Bounds on the charge gap of a C₁₂H₁₀ hydrocarbon with one square and one pentagon in the Hubbard model

The molecule is C₁₂H₁₀, with the SMILES C=CC1=CC(=C)C=C1C1=CC=C1. Its 12 carbons, numbered in that order, have one π orbital each, and the 13 bonds are 1–2–3–4–5–6, 7–8–9–10–11–12, 3–8, 5–7 and 9–12. The Hamiltonian is H = −t Σ hᵢⱼ + U Σ nᵢ↑nᵢ↓, where hᵢⱼ = Σσ (c†ᵢσ cⱼσ + h.c.) hops along a bond. Here t = 1 and U = 2, so energies are in units of t.

E(N) is the lowest energy of this finite lattice model with N π electrons and any spin. We bound Δ = E(13) + E(11) − 2E(12), the model's ionization energy less its electron affinity.

Bounds are rounded outwards (lower ones down, upper ones up). Differences and percentages come from the printed numbers.

The Hückel levels are −2.4111, −1.9753, −1.4232, −0.9495, −0.5095, 0 (twice), 0.3239, 0.9770, 1.7301, 1.9356 and 2.3020, so 12 free electrons leave an open shell, with two in the two orbitals at 0.

energy | N = 11 | N = 12 | N = 13 | second difference
free electrons | −14.5372 | −14.5372 | −14.5372 | 0.0000
least interaction energy | 0 | 0 | 2 | 2
best determinant found (upper bounds) | −9.740 | −9.111 | −7.970 | 0.512
Lanczos vector (upper bounds) | −10.481 | −9.848 | −8.612 | 0.603

The Lanczos vectors have spins 1/2, 0 and 1/2. To prove Δ > 0, lower bounds on E(11) and E(13) must add up to more than 2×(−9.848) = −19.696. For each N we minimize ⟨H⟩ over moments for which ⟨A†B⟩ is a positive semidefinite matrix and ⟨A†(Σnᵢ − N)⟩ = 0, averaging over the symmetry (10↔12), and verify the dual solution in interval arithmetic. For N = 11 and 13 every multiplet has a member with total Sᶻ = ½, so that is fixed too. Rung 0 draws A and B from 1, cᵢσ, nᵢ, nᵢ↑nᵢ↓, cᵢ↑cᵢ↓ and the spins Sᵢ, and each later rung adds a family, all together with adjoints, spin-rotated images and i ↔ j.

rung | added | most moments | seconds | E(11) ≥ | E(12) ≥ | E(13) ≥ | Δ ≥ | Δ ≤
0 | – | 758 | 1.3 | −14.511 | −14.492 | −12.538 | −7.353 | 9.891
1 | nᵢ↓cᵢ↑ on the 12 atoms | 1092 | 2.3 | −11.312 | −10.632 | −9.399 | −1.015 | 2.171
2 | Sᶻᵢcⱼ↑ + S⁻ᵢcⱼ↓ on the 13 bonds | 2376 | 16 | −10.866 | −10.160 | −8.971 | −0.141 | 1.227
3 | c†ⱼ↓cᵢ↑cᵢ↓ on the 13 bonds | 4343 | 72 | −10.835 | −10.143 | −8.942 | −0.081 | 1.193

No rung decides the sign of Δ, which the trial states put at 0.603. The last brackets on the three energies are 0.354, 0.295 and 0.330 wide, which makes that on Δ 1.274 wide, or 211% of the trial states' |Δ|.

Rung 2 gives these bounds when it is told less about the sector.

rung 2 with | E(11) ≥ | E(12) ≥ | E(13) ≥ | Δ ≥ | Δ ≤
no condition on Sᶻ | −10.895 | −10.160 | −8.991 | −0.190 | 1.227
only ⟨Σnᵢ⟩ = N | −10.895 | −10.160 | −8.991 | −0.190 | 1.227

These are some of the last rung's uncertified moments, with the symmetry-averaged trial states' in brackets.

moment | N = 11 | N = 12 | N = 13
⟨n₁⟩ | 0.956 (0.990) | 1.003 (1.003) | 1.052 (1.046)
⟨n₂⟩ | 0.965 (0.991) | 1.000 (0.998) | 1.029 (1.017)
⟨n₃⟩ | 0.958 (0.996) | 1.020 (1.019) | 1.093 (1.099)
⟨n₄⟩ | 0.959 (1.006) | 1.029 (1.037) | 1.101 (1.111)
⟨n₅⟩ | 0.940 (0.941) | 0.999 (0.994) | 1.084 (1.099)
⟨n₆⟩ | 0.873 (0.801) | 0.967 (0.930) | 1.069 (1.097)
⟨n₇⟩ | 0.896 (0.813) | 1.025 (1.044) | 1.157 (1.213)
Σ⟨nᵢ↑nᵢ↓⟩ | 1.365 (1.597) | 1.726 (1.879) | 2.348 (2.503)

For other values of U rung 2 gives:

U | E(11) | E(12) | E(13) | Δ ≥ | trial Δ | Δ ≤
1 | [−12.435, −12.288] | [−12.104, −11.955] | [−11.504, −11.344] | −0.029 | 0.278 | 0.576
4 | [−8.793, −8.023] | [−7.430, −6.894] | [−4.892, −4.281] | 0.103 | 1.484 | 2.556
8 | [−6.708, −5.706] | [−4.569, −4.043] | [1.245, 2.080] | 2.623 | 4.460 | 5.512
16 | [−5.165, −4.121] | [−2.458, −2.136] | [10.827, 11.750] | 9.934 | 11.901 | 12.545